Lehmann's bounds on four ¹A₁ levels of He₃H⁵⁺ (60° rhombus, R = 1.25 bohr)

Two electrons move in the continuum around fixed nuclei: He(1), He(2), He(3) and H go round a rhombus of side R, whose angle at He(1) is 60°, where R = 1.25. In atomic units Ĥ = h₁ + h₂ + 1/r₁₂, with h = −∇²/2 − 2/r_He(1) − 2/r_He(2) − 2/r_He(3) − 1/r_H. Energies omit the nuclear repulsion, 3·2/1.25 + 2·4/1.25 + 4/2.165 ≈ 13.048. The point group is C2v, with He(1) at (0, 1.08, −0.09), He(2) at (0, 0, 0.54), He(3) at (0, −1.08, −0.09) and H at (0, 0, −0.71). In the sector ¹A₁ (totally symmetric), the levels are E₀ ≤ E₁ ≤ …, with each multiplet counted once. Enclose the lowest few together.

Energy bounds are rounded outwards (lower ones and ρ down, upper ones up), and certified gaps are rounded up. Heights above E₀ and their percentages come from the printed bounds.

The states of h below −2.06 are counted by the eigenvalues above 1 of its Birman–Schwinger kernel. Expanding that in 1540 Sturmians, with a bound on the rest, shows that eigenvalue number 13 is at most 0.947, so there are only 12: 6×a₁ + 3×b₂ + 2×b₁ + a₂. Gaussian orbitals |i⟩ approximate those, and 2×b₁ + 4×a₁ + 3×b₂ + a₂ more allow for correlation. Bounds on their residuals prove h ≥ Σ eᵢ|i⟩⟨i| − 2.06(1 − P), where P projects on all 22. These are the main ones used below, with their radius about the centre of charge, their mean inverse distance from each kind of centre (which shows where they sit) and their e:

orbital | √⟨r²⟩ | ⟨1/r_He(1)⟩ | ⟨1/r_He(2)⟩ | ⟨1/r_H⟩ | e
1a₁ | 0.890 | 1.00 | 1.69 | 1.01 | −6.373
1b₂ | 1.22 | 1.37 | 0.85 | 0.82 | −5.147
2a₁ | 1.17 | 0.96 | 1.51 | 0.97 | −4.479
3a₁ | 1.36 | 1.01 | 0.77 | 1.24 | −3.679
4a₁ | 1.9 | 0.59 | 0.70 | 0.62 | −2.752
5a₁ | 2.0 | 0.54 | 0.67 | 0.63 | −2.280

Without repulsion a configuration has its bare energy, the sum of its e. A state with an electron outside P is only known to lie above −6.373 − 2.06 = −8.433, a ceiling on every bound from these orbitals. Bazley's projection restores part of the repulsion: by Cauchy–Schwarz, 1/r₁₂ is at least the operator that is (Q r₁₂ Q)⁻¹ on a set Q of configurations and 0 elsewhere, so that replacement lowers every level.

Alone in Q, a configuration is lifted by 1/⟨r₁₂⟩, which is less than its true ⟨1/r₁₂⟩, while the others stay at their bare energies. The lowest few are:

sector | configuration | bare | ⟨r₁₂⟩ | bare + 1/⟨r₁₂⟩ | ⟨1/r₁₂⟩
¹A₁ | (1a₁)² | −6.373 − 6.373 = −12.746 | 1.128 | −11.86 | 1.17
¹A₁ | 1a₁ 2a₁ | −6.373 − 4.479 = −10.852 | 1.181 | −10.01 | 1.22
¹A₁ | (1b₂)² | −5.147 − 5.147 = −10.294 | 1.532 | −9.64 | 0.990
¹A₁ | 1a₁ 3a₁ | −6.373 − 3.679 = −10.052 | 1.461 | −9.37 | 0.934
¹A₁ | 1a₁ 4a₁ | −6.373 − 2.752 = −9.125 | 1.955 | −8.61 | 0.680
¹A₁ | (2a₁)² | −4.479 − 4.479 = −8.958 | 1.508 | −8.29 | 0.921
¹A₁ | 1a₁ 5a₁ | −6.373 − 2.280 = −8.653 | 2.021 | −8.16 | 0.625

That projection supplies a ρ ≤ Eₙ. Take the lowest n Ritz functions ψ of K correlated Gaussians, with upper bounds λ and residuals r = (Ĥ − λ)ψ. If their matrix of (Ĥ − x)(Ĥ − ρ) has k negative eigenvalues, then at least k levels lie between x and ρ, so Eₙ₋ₖ > x. That is Lehmann's bound. Even with half its kinetic energy, h is certified to stay above −8.6. So with T the electrons' kinetic energy and any s > 0, Ĥ + c ≥ (T + s)/2 for c = 17.2 + s/2. Dividing the product by Ĥ + c gives a weighted bound, in which (ρ + c)μ takes the place of ‖r‖² when x is near λ, for a certified μ ≥ 2⟨r|(T + s)⁻¹|r⟩. For comparison, "one by one" estimates the gap from applying that to single functions from the top down, each taking as its ρ the better of the result for the level above and Bazley's bound on it.

¹A₁ has 10·11/2 (a₁⊗a₁) + 6·7/2 (b₂⊗b₂) + 4·5/2 (b₁⊗b₁) + 2·3/2 (a₂⊗a₂) = 89 configurations. With Q made from the lowest orbitals:

orbitals | size of Q | E₀ ≥ | E₁ ≥ | E₂ ≥ | E₃ ≥ | E₄ ≥
1 | 1 | −11.860 | −10.852 | −10.294 | −10.052 | −9.125
2 | 2 | −11.835 | −10.852 | −10.052 | −9.605 | −9.125
3 | 4 | −11.807 | −10.052 | −9.977 | −9.520 | −9.125
4 | 7 | −11.798 | −9.970 | −9.550 | −9.223 | −9.125
6 | 12 | −11.778 | −9.969 | −9.548 | −9.218 | −8.653
9 | 20 | −11.776 | −9.955 | −9.541 | −9.214 | −8.592
12 | 31 | −11.771 | −9.935 | −9.524 | −9.210 | −8.582
17 | 58 | −11.745 | −9.920 | −9.508 | −9.147 | −8.544
22 | 89 | −11.730 | −9.887 | −9.485 | −9.130 | −8.531

Take n = 4, ρ = −8.531, s = 5 and c = 19.7. In brackets is each Ritz value's gap to its weighted lower bound, with both rounded outwards:

K | λ₀ | λ₁ | λ₂ | λ₃ | seconds
8 | −11.530 (4.363) | −9.653 (2.818) | −9.199 (3.127) | −8.747 (2.764) | 0.5
16 | −11.633 (0.438) | −9.756 (2.157) | −9.364 (1.490) | −8.950 (1.553) | 1
32 | −11.669 (0.113) | −9.794 (0.370) | −9.414 (0.665) | −9.018 (0.911) | 2.2
64 | −11.680 (0.026) | −9.812 (0.075) | −9.433 (0.137) | −9.039 (0.258) | 7.5
128 | −11.6831 (0.0046) | −9.815 (0.015) | −9.438 (0.023) | −9.045 (0.048) | 23
256 | −11.68361 (0.00066) | −9.8165 (0.0024) | −9.4389 (0.0037) | −9.0460 (0.0070) | 95

At K = 256, the certified gaps compare with the estimates from the matrix's diagonal alone:

level | ‖r‖²/(ρ − λ) | unweighted gap | μ(ρ + c)/(ρ − λ) | weighted gap | one by one
E₀ | 0.584/3.15261 ≈ 0.19 | 0.19 | 0.000183·11.169/3.15261 ≈ 0.00065 | 0.00066 | 0.00097
E₁ | 0.665/1.2855 ≈ 0.52 | 0.54 | 0.000265·11.169/1.2855 ≈ 0.0023 | 0.0024 | 0.0074
E₂ | 0.567/0.9079 ≈ 0.62 | 0.75 | 0.000293·11.169/0.9079 ≈ 0.0036 | 0.0037 | 0.0081
E₃ | 0.576/0.5150 ≈ 1.1 | 0.98 | 0.000314·11.169/0.5150 ≈ 0.0068 | 0.0070 | 0.0068

level | leading configurations (uncertified) | best enclosure | height above E₀
E₀ | (1a₁)² 96% | [−11.68427, −11.68361] | —
E₁ | 1a₁ 2a₁ 74%, (1b₂)² 19% | [−9.8189, −9.8165] | [1.86471, 1.86777] (±0.082%)
E₂ | (1b₂)² 45%, 1a₁ 3a₁ 34% | [−9.4426, −9.4389] | [2.24101, 2.24537] (±0.097%)
E₃ | 1a₁ 3a₁ 62%, (1b₂)² 30% | [−9.0530, −9.0460] | [2.63061, 2.63827] (±0.15%)